One electron in HeH₄⁵⁺, with neighbouring nuclei 0.8 bohr apart

Nuclei of charges 2, 1, 1, 1 and 1 are fixed with the last four 0.8 bohr from the first, in tetrahedral directions. In atomic units and in the continuum, an electron has h = −∇²/2 − Σ Zₖ/rₖ. Bound its lowest level E.

Final and intermediate bounds are rounded outwards (lower ones down, upper ones up), with their coefficients and those of P rounded in the safe direction and distances between nuclei down. Gaps come from the printed bounds.

1. The united atom. With kinetic shares 1/3, 1/6, 1/6, 1/6, 1/6, h is an average of atoms of charge 6, so E ≥ −6²/2 = −18.

2. One function on each nucleus. With K = (κ² − ∇²)/2, each 1/rₖ is K/κ on e^(−κrₖ) and at most K/(2κ) on its K-orthogonal complement (Coulomb Sturmians). In K's inner product their normalized overlap is S = (1 + κd)e^(−κd) at distance d. So h's nth level is at least −κ²/2 if Σ Zₖ + λₙ ≤ 2κ, where λₙ is the nth largest eigenvalue of SₖₗZₗ.
At κ = 4.11, S is at most 0.1601 (d = 0.8) and 0.0297 (d = 0.8√(8/3)), and λ₁ is at most the largest row sum with the weights 1, 0.29, 0.29, 0.29, 0.29:
nucleus 1: 2 + 1.16·0.1601 ≤ 2.186
nuclei 2, 3, 4 and 5: 1 + (2·0.1601 + 0.87·0.0297)/0.29 ≤ 2.194
As 6 + 2.194 ≤ 2·4.11, E ≥ −4.11²/2 ≥ −8.447.

3. Sharing between pairs of nuclei. Take a charge 1/2 from each end of 1–2, 1–3, 1–4, 1–5 and a charge 1/6 from each end of 2–3, 2–4, 2–5, 3–4, 3–5, 4–5, and share the kinetic energy in proportion to charge. That makes h an average of diatomics h′ with charges 3 and 3. Rounding a length down only lowers the lowest level of h′ (Lieb and Simon). Let R be a diatomic's length, and r₁ and r₂ the distances to its ends. Put ξ = (r₁ + r₂)/R, η = (r₂ − r₁)/R, x = η² and ψ = (ξ + c)^σ·e^(−pξ)P(x), with σ = 6R/(2p) − 1. Then h′ψ/ψ + 2p²/R² = (GP/P − f)/(2r₁r₂), where y = 1/(ξ + c),
f = σ[2pc + σ + 1 − 2(p(c² − 1) + cσ)y + (σ − 1)(c² − 1)y²] and GP = (1 − x)(p²P − 2P′ − 4xP″) + 4xP′.
By Barta's inequality, P > 0 and GP ≥ P·max f prove that h′ is at least −2p²/R². P comes from the power series, and a polynomial is nonnegative on [0, 1] if its coefficients' running sums are.
R = 0.8, p = 1.72: σ = 4.8/3.44 − 1 ≈ 0.39535, and c = 0.9 gives f ≤ 1.776 − 0.022y + 0.046y² ≤ 1.778 for 0 < y ≤ 1/1.9. P = 1 + 0.59x + 0.1x² has GP − 1.778P = 0.0004 + 0.078036x + 0.372584x² − 0.29584x³, with running sums 0.0004, 0.078436, 0.45102, 0.15518. So h′ ≥ −2·1.72²/0.8² ≥ −9.245.
R = 1.30, p = 2.48: σ = 7.8/4.96 − 1 ≈ 0.57258, and c = 0.896 gives f ≤ 3.446 − 0.027y + 0.049y² ≤ 3.446 for 0 < y ≤ 1/1.896. P = 1 + 1.352x + 0.468x² + 0.077x³ has GP − 3.446P = 0.0004 + 0.0019488x + 0.0003184x² + 0.5638516x³ − 0.4735808x⁴, with running sums 0.0004, 0.0023488, 0.0026672, 0.5665188, 0.092938. So h′ ≥ −2·2.48²/1.30² ≥ −7.279.
Hence E ≥ −(2/3)·9.245 − (1/3)·7.279 ≥ −8.590.

4. A trial state. Put (2 + s)e^(−s) at nucleus 1, with s = 3.2r. Its kinetic energy is (7/26)·3.2², and its potential is 3.2·v(s), with v = 1/s − (1/s + 33/26 + 7s/13 + s²/13)e^(−2s).
Charge 2 at the centre: v = 19/26.
Charge 4 at distance 0.8: s = 2.56 and v ≥ 0.36945.
So E ≤ (7/26)·3.2² − 3.2·(2·(19/26) + 4·0.36945) ≤ −6.648.

Result: −8.447 ≤ E ≤ −6.648. Relative to the trial state's total binding, 6.648, the gaps are 171% (united atom), 27.1% (Sturmians) and 29.2% (pairs of nuclei). The nuclei repel by 8/0.8 + 6/(0.8√(8/3)) ≥ 14.592, so the total is at least 6.145, above the −2 of separated nuclei.

Second case. Nuclei of charges 2, 1, 1, 1 and 1 are fixed with the last four 1.65 bohr from the first, in tetrahedral directions.

1. The united atom. As in the last case.

2. One function on each nucleus.
At κ = 4.02, S is at most 0.0101 (d = 1.65) and 0.0003 (d = 1.65√(8/3)), and λ₁ is at most the largest row sum with the weights 1, 0.02, 0.02, 0.02, 0.02:
nucleus 1: 2 + 0.08·0.0101 ≤ 2.001
nuclei 2, 3, 4 and 5: 1 + (2·0.0101 + 0.06·0.0003)/0.02 ≤ 2.011
As 6 + 2.011 ≤ 2·4.02, E ≥ −4.02²/2 ≥ −8.081.

3. A ball around each nucleus. For any vector field F, −∇² ≥ div F − F². Take F outward, of size Z(1 − x²) with x = r/a, in disjoint balls of radius a, and zero outside. In a ball that leaves the potential −W, with W ≤ Z²(1 − x²)²/2 + 2Zx/a + Σ Zₖ/(dₖ − ax), summed over the other nuclei at distances dₖ. That sum is convex, so it lies below its chord. The resulting quartic is convex for x ≥ 0.6, and below that x² − x⁴/2 ≥ 0.82x². Outside the balls the attraction is harmonic, so it peaks on a surface, where it's below W. Hence E ≥ −max W.
Nucleus 1, a = 0.825: the chord runs from 4/1.65 ≤ 2.425 to 4/0.825 ≤ 4.849, so
W ≤ 4.425 + 7.273x − 4x² + 2x⁴ ≤ max(4.425 + 0.6·7.273 − 0.36·3.28, 9.698) = 9.698.
Nuclei 2, 3, 4 and 5, a = 0.825: the chord runs from 2/1.65 + 3/2.694 ≤ 2.326 to 2/0.825 + 3/1.869 ≤ 4.030, so
W ≤ 2.826 + 4.129x − x² + x⁴/2 ≤ max(2.826 + 0.6·4.129 − 0.36·0.82, 6.455) = 6.455.
So E ≥ −9.698.

4. A trial state. Put e^(−s) at nucleus 1, with s = 2r. Its kinetic energy is (1/2)·2², and its potential is 2·v(s), with v = 1/s − (1/s + 1)e^(−2s).
Charge 2 at the centre: v = 1.
Charge 4 at distance 1.65: s = 3.3 and v ≥ 0.30125.
So E ≤ (1/2)·2² − 2·(2 + 4·0.30125) = −4.41.

Result: −8.081 ≤ E ≤ −4.41. Relative to the trial state's total binding, 4.41, the gaps are 308% (united atom), 83.2% (Sturmians) and 120% (balls). The nuclei repel by 8/1.65 + 6/(1.65√(8/3)) ≥ 7.075, so the total is at least −1.006, above the −2 of separated nuclei.

Third case. Nuclei of charges 2, 1, 1, 1 and 1 are fixed with the last four 2 bohr from the first, in tetrahedral directions.

1. The united atom. As in the last case.

2. One function on each nucleus.
At κ = 4.01, S is at most 0.0030 (d = 2) and 0.0001 (d = 2√(8/3)), and λ₁ is at most the largest row sum with the weights 1, 0.01, 0.01, 0.01, 0.01:
nucleus 1: 2 + 0.04·0.0030 ≤ 2.001
nuclei 2, 3, 4 and 5: 1 + (2·0.0030 + 0.03·0.0001)/0.01 ≤ 1.601
As 6 + 2.001 ≤ 2·4.01, E ≥ −4.01²/2 ≥ −8.041.

3. A ball around each nucleus.
Nucleus 1, a = 1: the chord runs from 4/2 = 2 to 4 = 4, so
W ≤ 4 + 6x − 4x² + 2x⁴ ≤ max(4 + 0.6·6 − 0.36·3.28, 8) = 8.
Nuclei 2, 3, 4 and 5, a = 1: the chord runs from 2/2 + 3/3.265 ≤ 1.919 to 2 + 3/2.265 ≤ 3.325, so
W ≤ 2.419 + 3.406x − x² + x⁴/2 ≤ max(2.419 + 0.6·3.406 − 0.36·0.82, 5.325) = 5.325.
So E ≥ −8.

4. A trial state. Put e^(−s) at nucleus 1, with s = 2r. Its kinetic energy is (1/2)·2², and its potential is 2·v(s), with v = 1/s − (1/s + 1)e^(−2s).
Charge 2 at the centre: v = 1.
Charge 4 at distance 2: s = 4 and v ≥ 0.24958.
So E ≤ (1/2)·2² − 2·(2 + 4·0.24958) ≤ −3.996.

Result: −8 ≤ E ≤ −3.996. Relative to the trial state's total binding, 3.996, the gaps are 350% (united atom), 101% (Sturmians) and 100% (balls). The nuclei repel by 8/2 + 6/(2√(8/3)) ≥ 5.837, so the total is at least −2.163, which doesn't exclude binding below −2.